Ground state of 15 particles with the Yukawa repulsion exp(−2r)/r on a hemisphere

15 identical classical particles lie on the part z ≥ 0 of the sphere ρ² + z² = 1 (ρ is the distance from the z axis). Each of the 105 pairs adds v = exp(−2r)/r, with r the straight-line distance. Enclose the lowest energy E₀ over all configurations.

Bounds, including the cost of any other n, are rounded outwards (lower ones down, upper ones up). Gaps come from the printed bounds, and shares of the gap are rounded so that they add up.

The tangent in r² at r = 1.46 gives v ≥ 0.10934 − 0.033968r² (rounded outwards). All points lie in a ball of squared radius 1, so Σ_pairs r² ≤ 225, and E₀ ≥ 3.83. A regular 15-gon at ρ = 1 has the distances 0.416, 0.813, 1.176, 1.486, 1.732, 1.902, 1.989. Unrounded, they give v = 1.05, 0.242, 0.0810, 0.0344, 0.0181, 0.0117, 0.00941, so E₀ ≤ 21.7.

The best of 600 numerical descents (point group Cs), with its particles grouped by place on the meridian, and with distances and energies from the unrounded positions:
particles | ρ | z | azimuths φ (°) | nearest r | Σv within
1 | 0.01 | 1 | 20 | 0.789 | 0
5 | 0.72 to 0.73 | 0.68 to 0.69 | 56 128 200 271 343 | 0.74 to 0.78 | 1.28314
9 | 1 | 0 | 0 39 80 119 160 200 240 280 319 | 0.67 to 0.68 | 4.13834
Pairs between rows add 1.29215 (1 with 2), 0.37620 (1 with 3), 4.05732 (2 with 3). The total, verified and rounded up, gives E₀ ≤ 11.1472.

Let K(x, x′) = Σ_m K_m(s, s′) cos m(φ − φ′), s being the place on the meridian. If each K_m is a positive semidefinite form in a few functions of s, then Σ_ij K, with i = j included, is a sum of squares. Subtracting it and sharing the one-body terms among the pairs gives E₀ ≥ 105 min [v − 2K(x, x′) + W(x) + W(x′)] with W = −K(x, x)/14. With functions adapted to the trial configuration above, a semidefinite program picks K at sampled positions, and the minimum is then bounded rigorously on small cells that cover all positions. Its dual, the relaxed optimum, is a pair distribution that no configuration need have. The table gives its (uncertified) particle count and mean z in zones cut midway between the rows above. Gaps are relative to 15a|v′(a)| = 13.3, with a = 0.682 the median nearest distance.
functions for m = 0, 1, … | relaxed optimum | lower bound | gap | seconds
3 2 1 | 1.61 at 0.95, 1.47 at 0.5, 11.92 at 0.02 | 6.72 | 33% | 6.1
4 3 2 1 1 | 0.09 at 0.95, 4.37 at 0.78, 10.54 at ≈0 | 9.46 | 13% | 5.7
6 4 3 3 2 2 1 1 | 1 at 1, 5.07 at 0.68, 8.93 at ≈0 | 11.0701 | 0.58% | 11
7 6 5 5 4 4 3 2 2 1 1 | 1 at 1, 5.13 at 0.68, 8.87 at ≈0 | 11.1313 | 0.12% | 12
10 8 8 7 6 6 5 5 4 4 3 3 2 1 1 | 1 at 1, 5.07 at 0.68, 8.93 at ≈0 | 11.1384 | 0.066% | 13

A harmonic costs nothing on a thin ring where its own sum vanishes. On the trial's largest row, the unrounded angles give Σ_ij cos m(φ − φ′) = 2×10⁻⁵, 5×10⁻⁹, 2×10⁻⁶, 0.01, 0.02, 4×10⁻⁶, 1×10⁻⁸, 0.001, 80.86, 0.001, 4×10⁻⁷, 5×10⁻⁵, 0.14, 0.17 for m = 1 to 14. Of the best kernel's gap of 0.0088 (with shares from unrounded values), 49% is the trial's Σ_ij K, led by m = 5 (34%), m = 0 (5%), m = 4 (5%) and m = 9 (3%). Passing from sampled positions to whole cells loses 37%, and the rest is pairs above the minimum.

The number n of particles with z > cos(π/8) ≈ 0.924 is 1 in the trial and 1 in the best kernel's relaxed optimum. Once n is fixed, pairs with two, one or no particles there can have separate minima. For n = 1 a new kernel gives 14 × 0.1106308 + 91 × 0.1053813 ≥ 11.1385. One more kernel is made for n = 0 and one for n = 2 to 15 together (41 s in all), and each n takes the best bound from any kernel, the earlier ones included:
n | E, at least
0 | 11.2916
1 | 11.1385
2 | 11.3641
3 | 11.5906
4 to 15 | 11.8000
Every ground state thus has n = 1, and any other n costs at least 0.14 more. In all, 11.1385 ≤ E₀ ≤ 11.1472, a gap of 0.065% against the tangent's 55%.